Five particles of charge −1 and three of charge 2 in a parabolic dot, at coupling 0.094

In the 3D continuum and in oscillator units, H = Σ (pᵢ² + rᵢ²)/2 + 0.094Σ qᵢqⱼ/rᵢⱼ, with each pair counted once, q = −1 for five particles and q = 2 for three, and no exchange symmetry imposed. Bound the lowest energy E.

Final and intermediate bounds are rounded outwards (lower ones down, upper ones up). Gaps come from the printed numbers.

1. Hall and Post's identity. Σ pᵢ² = ((Σ pᵢ)² + Σ (pᵢ − pⱼ)²)/8, and the same holds for positions. A pair has r = rᵢⱼ, −i∇ = (pᵢ − pⱼ)/2 and g = 4qᵢqⱼ times the coupling. H is the centre of mass, at 3/2, plus 1/4 of a sum over pairs of h = −∇² + r²/4 + g/r, with g = 0.376 for ten −− pairs, 1.504 for three ++ pairs and −0.752 for 15 +− pairs. Replacing each h by its lowest level bounds E from below. That is an s level, so only s levels count here. At g = 0 the first two are 3/2 and 7/2. In the first, ⟨1/r⟩ = √(2/π), which is between 0.79788 and 0.79789, ⟨r⟩ is twice that, and 1/r has the variance 1 − 2/π < 0.3634.

2. Shared kinetic energy and Bazley. An attraction can take a share t of the kinetic energy, which makes a hydrogen atom at −g²/(4t) and leaves an oscillator scaled by √(1 − t). By Cauchy–Schwarz, a repulsion lifts the lowest level by at least g/⟨r⟩, up to the next s level (Bazley).
g = 0.376: h ≥ 1.5 + min(0.376/(2·0.79789), 2) ≥ 1.7356
g = 1.504: h ≥ 1.5 + min(1.504/(2·0.79789), 2) ≥ 2.4424
g = −0.752: h ≥ 1.5·√0.6 − 0.752²/(4·0.4) ≥ 0.8084
So E ≥ 3/2 + (5/2)·1.7356 + (3/4)·2.4424 + (15/4)·0.8084 ≥ 10.702.

3. Temple's inequality. In the ground state at g = 0, h has the mean 3/2 + g√(2/π) and the variance g²(1 − 2/π). If the mean is below the second s level, the lowest is at least mean − variance/(second − mean). A repulsion only raises levels, and for an attraction, Weyl's inequality bounds the second s level by the oscillator's second plus the atom's first.
g = 0.376: the second s level is at least 3.5, and the mean is between 1.8000 and 1.8001, so h ≥ 1.8000 − 0.3634·0.376²/(3.5 − 1.8001) ≥ 1.7697.
g = 1.504: the second s level is at least 3.5, and the mean is between 2.7000 and 2.7001, so h ≥ 2.7000 − 0.3634·1.504²/(3.5 − 2.7001) ≥ 1.6723, and step 2's value stays.
g = −0.752: the second s level is at least 3.5·√0.74 − 0.752²/(4·0.26) ≥ 2.467, and the mean is between 0.8999 and 0.9000, so h ≥ 0.8999 − 0.3634·0.752²/(2.467 − 0.9000) ≥ 0.7687, and step 2's value stays.
So E ≥ 3/2 + (5/2)·1.7697 + (3/4)·2.4424 + (15/4)·0.8084 ≥ 10.787.

4. A squeezed Gaussian. Any state's mean energy bounds E from above. Take the ground state without charges, and multiply the variance of each relative (Jacobi) mode by some u, which makes its energy 0.75(u + 1/u). A pair whose variance is multiplied by s has ⟨1/r⟩ = √(2/π)/√s. A like pair has its group's factor. The variance of a +− pair comes from each particle's offset from its group's centre, with the share (n − 1)/(2n) for a group of n, and the rest from the centres' separation. Take u = 1 for the four modes within the negative charges, 1 for the two modes within the positive charges and 0.8 for the motion of one sign against the other. A +− pair's variance is then multiplied by 0.4 + 1/3 + (4/15)·0.8 = 71/75.
The relative oscillators give 0.75·(4·(1 + 1) + 2·(1 + 1) + 0.8 + 1/0.8) = 10.5375, and the charges 0.094·√(2/π)·(10 + 12 − 30/√(71/75)) ≤ −0.6625. So E ≤ 3/2 + 10.5375 − 0.6625 = 11.375.

Result: 10.787 ≤ E ≤ 11.375. Relative to the attraction in the free ground state, 15·0.188·√(2/π) ≈ 2.25, the gaps are 29.9% (shared kinetic energy and Bazley) and 26.1% (Temple). So the charges lower the energy from 12.

Second case. H = Σ (pᵢ² + rᵢ²)/2 + 0.12Σ qᵢqⱼ/rᵢⱼ, with each pair counted once, q = −1 for five particles and q = 2 for three, and no exchange symmetry imposed.

1. Hall and Post's identity. H is the centre of mass, at 3/2, plus 1/4 of a sum over pairs of h = −∇² + r²/4 + g/r, with g = 0.48 for ten −− pairs, 1.92 for three ++ pairs and −0.96 for 15 +− pairs.

2. Shared kinetic energy and Bazley.
g = 0.48: h ≥ 1.5 + min(0.48/(2·0.79789), 2) ≥ 1.8007
g = 1.92: h ≥ 1.5 + min(1.92/(2·0.79789), 2) ≥ 2.7031
g = −0.96: h ≥ 1.5·√0.5 − 0.96²/(4·0.5) ≥ 0.5998
So E ≥ 3/2 + (5/2)·1.8007 + (3/4)·2.7031 + (15/4)·0.5998 ≥ 10.278.

3. Temple's inequality.
g = 0.48: the second s level is at least 3.5, and the mean is between 1.8829 and 1.8830, so h ≥ 1.8829 − 0.3634·0.48²/(3.5 − 1.8830) ≥ 1.8311.
g = 1.92: the second s level is at least 3.5, and the mean is between 3.0319 and 3.0320, so h ≥ 3.0319 − 0.3634·1.92²/(3.5 − 3.0320) ≥ 0.1694, and step 2's value stays.
g = −0.96: the second s level is at least 3.5·√0.67 − 0.96²/(4·0.33) ≥ 2.166, and the mean is between 0.7340 and 0.7341, so h ≥ 0.7340 − 0.3634·0.96²/(2.166 − 0.7341) ≥ 0.5001, and step 2's value stays.
So E ≥ 3/2 + (5/2)·1.8311 + (3/4)·2.7031 + (15/4)·0.5998 ≥ 10.354.

4. A squeezed Gaussian. Take u = 0.98 for the four modes within the negative charges, 1 for the two modes within the positive charges and 0.8 for the motion of one sign against the other. A +− pair's variance is then multiplied by 0.4·0.98 + 1/3 + (4/15)·0.8 = 352/375.
The relative oscillators give 0.75·(4·(0.98 + 1/0.98) + 2·(1 + 1) + 0.8 + 1/0.8) ≤ 10.5388, and the charges 0.12·√(2/π)·(10/√0.98 + 12 − 30/√(352/375)) ≤ −0.8486. So E ≤ 3/2 + 10.5388 − 0.8486 ≤ 11.191.

Result: 10.354 ≤ E ≤ 11.191. Relative to the attraction in the free ground state, 15·0.24·√(2/π) ≈ 2.87, the gaps are 31.8% (shared kinetic energy and Bazley) and 29.2% (Temple). So the charges lower the energy from 12.

Third case. H = Σ (pᵢ² + rᵢ²)/2 + 0.17Σ qᵢqⱼ/rᵢⱼ, with each pair counted once, q = −1 for five particles and q = 2 for three, and no exchange symmetry imposed.

1. Hall and Post's identity. H is the centre of mass, at 3/2, plus 1/4 of a sum over pairs of h = −∇² + r²/4 + g/r, with g = 0.68 for ten −− pairs, 2.72 for three ++ pairs and −1.36 for 15 +− pairs.

2. Shared kinetic energy and Bazley.
g = 0.68: h ≥ 1.5 + min(0.68/(2·0.79789), 2) ≥ 1.9261
g = 2.72: h ≥ 1.5 + min(2.72/(2·0.79789), 2) ≥ 3.2044
g = −1.36: h ≥ 1.5·√0.4 − 1.36²/(4·0.6) ≥ 0.1780
So E ≥ 3/2 + (5/2)·1.9261 + (3/4)·3.2044 + (15/4)·0.1780 ≥ 9.386.

3. Temple's inequality.
g = 0.68: the second s level is at least 3.5, and the mean is between 2.0425 and 2.0426, so h ≥ 2.0425 − 0.3634·0.68²/(3.5 − 2.0426) ≥ 1.9272.
g = 2.72: the second s level is at least 3.5, and the mean is between 3.6702 and 3.6703, which is too weak for Temple's inequality, so step 2's value stays.
g = −1.36: the second s level is at least 3.5·√0.56 − 1.36²/(4·0.44) ≥ 1.568, and the mean is between 0.4148 and 0.4149, so h ≥ 0.4148 − 0.3634·1.36²/(1.568 − 0.4149) ≥ −0.1682, and step 2's value stays.
So E ≥ 3/2 + (5/2)·1.9272 + (3/4)·3.2044 + (15/4)·0.1780 ≥ 9.388.

4. A squeezed Gaussian. Take u = 0.97 for the four modes within the negative charges, 1 for the two modes within the positive charges and 0.74 for the motion of one sign against the other. A +− pair's variance is then multiplied by 0.4·0.97 + 1/3 + (4/15)·0.74 = 689/750.
The relative oscillators give 0.75·(4·(0.97 + 1/0.97) + 2·(1 + 1) + 0.74 + 1/0.74) ≤ 10.5713, and the charges 0.17·√(2/π)·(10/√0.97 + 12 − 30/√(689/750)) ≤ −1.2406. So E ≤ 3/2 + 10.5713 − 1.2406 ≤ 10.831.

Result: 9.388 ≤ E ≤ 10.831. Relative to the attraction in the free ground state, 15·0.34·√(2/π) ≈ 4.07, the gaps are 35.5% (shared kinetic energy and Bazley) and 35.5% (Temple). So the charges lower the energy from 12.